Second-order bounds on the dipole moment μ_z of H₂GaCl

H₂GaCl is planar (yz), with Ga–Cl in that order along the twofold axis z. It has Ga–H = 1.56 Å, Ga–Cl = 2.17 Å and ∠HGaCl = 115°. Ĥ is the Coulomb Hamiltonian of 10 electrons (40 more are frozen) in 8 orbitals: 12a₁² 5b₂² 13a₁² 5b₁² 6b₂² of Hartree–Fock (RHF) in cc-pVDZ, and the span of their 3 most occupied MP2 natural virtuals. Its rounded integrals define a finite-basis problem, not the continuum one. Energies are in Eh, with totals counted from E(RHF) = −2383.928 Eh. The Fock levels are 12a₁ −0.613 (50% on Ga), 5b₂ −0.484 (37% on Cl), 13a₁ −0.473 (59% on Cl), 5b₁ −0.452 (95% on Cl), 6b₂ −0.425 (60% on Cl), 14a₁ 0.389, 6b₁ 0.527 and 7b₂ 0.612. Percentages are uncertified weights of orbitals on sets of like atoms and, below, of vectors in excitations i → a of the RHF determinant (only the largest are listed).

ψ is the lowest of 326 ¹A₁ states (in C₂v), and A is the dipole moment μ_z, Σqz over all charges q, about the centre of nuclear charge (in D). Operators are projected on these states. Enclose ⟨A⟩ in ψ with a width quadratic in the error of the trial states φ: configuration interaction truncated by excitation rank. A sharp floor under the second level may be used. Bounds are rounded outwards. Widths are taken from the printed bounds; other table entries, intermediate steps and diagnostics use unrounded values.

As exceptions, shares of the width and ratios quoted in the text come from the printed numbers. The bound s on the sine of φ's angle to ψ is rounded up.

The one-electron matrix of A has the rounded eigenvalues −7.99, −7.96, −7.84, −3.16, −2.95, −0.88, 6.07, 6.41, and the frozen electrons add 12.82. Filling the unrounded ones from either end with 5 pairs gives A₋ = −47 ≤ A ≤ A₊ = 23.8. The second ¹A₁ level (73% 13a₁ → 14a₁), rounded down, is β = 0.551. A verified Cholesky factorization of Ĥ − β plus a rank-one term proves that only ψ lies below it (this step needs the whole matrix, and is not timed below). Let E and a be the means in φ, r = (Ĥ − E)φ, σ = ‖r‖ and f = (A − a)φ. By Temple and Eckart, the sine of φ's angle to ψ is at most s = σ/√(σ² + (β − E)²).

For x ⊥ φ, subtracting [Ĥ, |x⟩⟨φ| − |φ⟩⟨x|] from A leaves ⟨A⟩ unchanged since ψ is an eigenstate (the hypervirial theorem). In φ, the mean becomes a′ = a − 2⟨r, x⟩ and the spread ρ = ‖f − Kx‖, where K is Ĥ − E projected off φ. Splitting ψ along and across φ then puts ⟨A⟩ between a′ ∓ 2sρ + s²(A∓ − a′ ∓ 2σ‖x‖), and solving Kx ≈ f removes the term linear in s.

CISDT has E = −0.0392 and σ = 0.04922, so s = 0.04922/√(0.04922² + 0.5902²) ≈ 0.0832. It has a = −2.288, ‖f‖ = 6.154 and ⟨r, f⟩ = −0.00194. On f, K has mean 0.81485 and root mean square 0.83219, so the best multiple is x = (0.81485/0.83219²) f = 1.18 f, with ρ = 6.154×√(1 − (0.81485/0.83219)²) ≈ 1.25. With x minimizing ρ among m vectors f, Kf, …:
m | ms | ρ | ‖x‖ | a′ | 2sρ | lower | upper
0 | – | 6.15 | 0 | −2.288 | 1.02 | −3.7 | −1.0
1 | 3 | 1.25 | 7.24 | −2.284 | 0.208 | −2.81 | −1.89
2 | 6 | 0.701 | 7.55 | −2.272 | 0.117 | −2.71 | −1.97
4 | 12 | 0.214 | 7.81 | −2.279 | 0.0356 | −2.63 | −2.05
8 | 17 | 0.0136 | 7.86 | −2.277 | 0.00225 | −2.60 | −2.08
16 | 25 | 3.79×10⁻⁵ | 7.86 | −2.277 | 6.30×10⁻⁶ | −2.60 | −2.09

At m = 4 the bounds are −2.279 − 0.0356 − 0.00691×(44.72 + 0.77) and −2.279 + 0.0356 + 0.00691×(26.08 + 0.77). The two terms in ρ are then 12% of the width, against 76% at m = 0. The last x is 61% 13a₁ → 14a₁, 21% 6b₂ → 7b₂ and 13% 5b₁ → 6b₁, and its largest contributions to a′ − a are 0.0012 (12a₁ 13a₁ 5b₁ 6b₂ → 14a₁² 6b₁ 7b₂), 0.0011 (13a₁² 5b₁ 6b₂ → 14a₁² 6b₁ 7b₂) and 0.0011 (13a₁² 5b₁² → 14a₁² 6b₁²).

Diagonalization gives −2.2749, from which these errors are counted. Each row uses the first m within 15% of its best width, and the last column divides its width by 0.153, the distance from RHF's −2.428 to the uncertified true −2.275 (A₋ or A₊ marks a bound no better than that):
φ | dimension | σ | s | error of a | of the last a′ | width at m = 0 | m used | lower | upper | relative width
RHF | 1 | 0.261 | 0.429 | −0.15 | −0.080 | 26 | 2 | −13 | 4 | 110
CISD | 43 | 0.0528 | 0.0892 | 0.021 | −0.0033 | 2.9 | 4 | −2.69 | −2.02 | 4.4
CISDT | 127 | 0.0492 | 0.0832 | −0.014 | −0.0022 | 2.7 | 4 | −2.63 | −2.05 | 3.8
CISDTQ | 249 | 0.00605 | 0.0103 | 0.00098 | −3.6×10⁻⁵ | 0.27 | 8 | −2.2799 | −2.2720 | 0.052
CISDTQ5 | 308 | 0.00349 | 0.00592 | −0.00011 | −9.3×10⁻⁶ | 0.15 | 8 | −2.2767 | −2.2739 | 0.018

From CISD to CISDTQ5, s falls 15-fold, the plain width 19-fold and the corrected one 240-fold. The RHF value, −2.42828, is first excluded by CISDTQ, and CISDTQ5 proves that correlation in this space raises ⟨A⟩ by 0.1515 to 0.1544 D. ⟨A⟩ is negative, as CISD is the first to prove. Of the uncertified shift, 0.153, changes of occupation (chiefly 13a₁ −0.016, 5b₁ −0.013, 14a₁ +0.018, 6b₁ +0.016 and 7b₂ +0.014) supply −0.051. The other 0.204 is off-diagonal, A_pq times the density matrix, with its largest terms from 12a₁–13a₁ (2×5.67×0.00919 ≈ 0.10), 5b₂–6b₂ (2×6.21×0.00461 ≈ 0.057) and 13a₁–14a₁ (2×3.43×0.00403 ≈ 0.028).

Changing Ga–Cl from 2.17 Å, with new orbitals, CISDTQ5 gives:
Ga–Cl | RHF | range | s | m | ρ | a′ | lower | upper
1.90 Å | −0.97 | [−42.2, 22.4] | 0.0058 | 8 | 0.0031 | −0.8646 | −0.8660 | −0.8638
2.50 Å | −4.29 | [−53.7, 24.9] | 0.0066 | 16 | 3.0×10⁻⁵ | −4.0331 | −4.0353 | −4.0318
2.90 Å | −6.55 | [−63.2, 25.1] | 0.0081 | 16 | 0.00013 | −6.0562 | −6.0599 | −6.0541

So ⟨A⟩ falls at each step from 1.90 Å to 2.90 Å.